The best shape of cluster for the Hubbard model on a two-dimensional net with 8-rings and two sites per cell at n = 2/3

Spin-½ electrons move on an infinite two-dimensional lattice with sites A and B in each cell. Each cell's bonds, with the far end's cell offset in brackets, are of two types:
  α: A–B
  β: A–A(0,1), B–B(1,1)
Each site has three bonds.

  H = −Σ_bonds t T_ij + Σ_sites U d_i,

with T_ij = Σ_σ (c†_iσ c_jσ + h.c.), n_i = n_i↑ + n_i↓ and d_i = n_i↑ n_i↓. Here t = 1 and U = 6. There are n = 2/3 electrons per site, or 4/3 per cell, and e is the ground-state energy per site.

Which of these clusters of five sites gives the highest lower bound on e? Sites are named by position, so B10 is site B of cell (1,0).
  (a) A00 B00 A01 A02 A03
  (b) A00 A01 B01 A02 A03
  (c) A00 B00 A01 A02 B11
  (d) A00 B00 A01 A02 B02
  (e) A00 B00 A01 B01 A02
  (f) A00 A01 B01 A02 B12
  (g) A00 B00 A01 B01 B11

Bounds are rounded outwards (lower ones down, upper ones up). Gaps come from the printed numbers.

Averaging a ground state over the lattice's symmetries keeps its energy and gives equivalent terms equal means. All sites are equivalent. So if a cluster operator h has the same total coefficient, for each type of term, as one cell of H − μ Σ n_i, then 2e − (4/3)μ = ⟨h⟩, which is at least the lowest level λ of h over all sectors of particle number and Sᶻ. Each bound has its own best μ, and a cluster's means refer to a mixture of the lowest states of h with the right density. A cell has one α bond and two β bonds, so with the sites numbered as listed, equal weights are:
cluster | bonds | shape | weight of a bond (α, β) | of a site
(a) | α 12, β 13 34 45 | path | 1, 2/3 | 2/5
(b) | α 23, β 12 24 45 | tree | 1, 2/3 | 2/5
(c) | α 12, β 13 25 34 | path | 1, 2/3 | 2/5
(d) | α 12 45, β 13 34 | path | 1/2, 1 | 2/5
(e) | α 12 34, β 13 35 | tree | 1/2, 1 | 2/5
(f) | α 23, β 12 24 35 | tree | 1, 2/3 | 2/5
(g) | α 12 34, β 13 25 | path | 1/2, 1 | 2/5

Upper bounds come from trial states. Uncorrelated sites, filled at random so as to minimize just the on-site terms, have energy 0. A Hartree–Fock state in a tripled cell (local spins up to 0.31, hardly any net spin, densities that differ by up to 0.25 on equivalent sites) gives e ≤ −0.7527. Separate strips holding 8/9 of the bonds, in matrix-product states of bond dimension 120, give e ≤ −0.8588. A gap is the distance from a lower bound to −0.8588, relative to the energy 0.8588 gained over the uncorrelated sites.

Each bound is at its best μ. N lists the particle numbers in one optimal mixture, with uncertified probabilities.
cluster | equal weights | optimized weights | gap | N | seconds
(a) | −1.3854 | −1.3338 | 55% | 3 (0.67), 4 (0.33) | 0.1
(b) | −1.3409 | −1.2200 | 42% | 3 (0.67), 4 (0.33) | 0.2
(c) | −1.3691 | −1.3103 | 53% | 3 (0.67), 4 (0.33) | 0.2
(d) | −1.3719 | −1.3103 | 53% | 3 (0.67), 4 (0.33) | 0.1
(e) | −1.3286 | −1.2105 | 41% | 3 (0.67), 4 (0.33) | 0.2
(f) | −1.2971 | −1.2134 | 41% | 3 (0.67), 4 (0.33) | 0.2
(g) | −1.4120 | −1.3405 | 56% | 3 (0.67), 4 (0.33) | 0.2

Cluster (e) is best after optimization, while with equal weights (f) is best. Reweighting helps (b) most, by 0.1209.

The weights of (g), at μ = −0.2, round to
  h = −0.76 T_12 − 0.24 T_34 − 1.21 T_13 − 0.79 T_25 + 4.09 d_1 + 3.13 d_2 + 2.98 d_3 + 0.34 d_4 + 1.46 d_5 + 0.11 n_1 + 0.07 n_2 + 0.13 n_3 − 0.01 n_4 + 0.1 n_5.
With 0, 1, 2, … electrons the lowest levels are about 0.00, −1.41, −2.27, −2.414, −2.414, −2.07, −1.57, 0.49, 3.49, 7.59, 12.80. The proved minimum gives e ≥ [−2.4144 − 0.2 × 4/3]/2 ≥ −1.3406. Keeping more decimals of the minimum gives −1.3405.

The weights of (f), at μ = 0.45, round to
  h = −T_23 − 1.66(T_12 + T_24)/2 − 0.34 T_35 + 2.8(d_1 + d_4)/2 + 6.27 d_2 + 2.4 d_3 + 0.53 d_5 − 0.51(n_1 + n_4)/2 − 0.3 n_2 − 0.11 n_3 + 0.02 n_5.
The levels are about 0.00, −1.80, −2.83, −3.026, −3.027, −2.86, −2.09, −1.05, 0.49, 3.73, 10.20. The proved minimum gives e ≥ [−3.0274 + 0.45 × 4/3]/2 = −1.2137. A separate certificate, not shown, has less rounded coefficients, and its own minimum over all particle numbers gives −1.2134.

For (e), at μ = 0.35, h is the sum over rows of the coefficient times the average of the operators.
operators | equal share | mean at equal shares (uncertified) | optimized coefficient, rounded
T_ij on α bonds, total −1:
  T_12 | 1/2 | 0.90 | −0.29
  T_34 | 1/2 | 0.75 | −0.71
T_ij on β bonds, total −2:
  T_13 | 1/2 | 1.08 | −1.2
  T_35 | 1/2 | 1.26 | −0.8
d_i, total 12:
  d_1 | 1/5 | 0.05 | 2.97
  d_2 | 1/5 | 0.01 | 0.14
  d_3 | 1/5 | 0.11 | 6.49
  d_4 | 1/5 | 0.01 | 1.01
  d_5 | 1/5 | 0.03 | 1.39
n_i, total −0.7:
  n_1 | 1/5 | 0.66 | −0.13
  n_2 | 1/5 | 0.74 | 0.07
  n_3 | 1/5 | 0.82 | −0.24
  n_4 | 1/5 | 0.52 | −0.17
  n_5 | 1/5 | 0.60 | −0.23
The levels are about 0.00, −1.82, −2.79, −2.887, −2.889, −2.78, −2.26, −1.37, 0.06, 3.79, 10.60. The proved minimum gives e ≥ [−2.8895 + 0.35 × 4/3]/2 ≥ −1.2115. A separate certificate with less rounded coefficients gives −1.2105. Equal weights let ⟨n_3⟩ exceed ⟨n_4⟩ by 0.30, and the optimum brings both to about 0.67.

The gap 0.3517 of (e) splits among the terms of H by the difference of their uncertified means:
term | coefficient per site | mean in the bound | in the best trial state | part of the gap
T_ij on α bonds | −0.5 | 0.8893 | 0.8778 | 0.006
T_ij on β bonds | −1 | 0.9860 | 0.5950 | 0.391
d_i | 6 | 0.0367 | 0.0292 | −0.045

Two shapes can share H, each adding its own λ. Pairing (e) with (b) gives −1.2082, and pairing it with (a), (c), (d), (f) or (g) gains nothing at this precision.

Result: −1.2082 ≤ e ≤ −0.8588, a gap of 41%. The lower bound comes from pairing (e) with (b), by a separate certificate that is not shown. The best mean-field energy found, −0.7527, is too high by 0.1061 to 0.4555.

With U set to zero, the optimized bounds become (a) −1.7558, (b) −1.6181, (c) −1.7321, (d) −1.7321, (e) −1.6059, (f) −1.6059 and (g) −1.7639, so now (e) and (f) tie for best.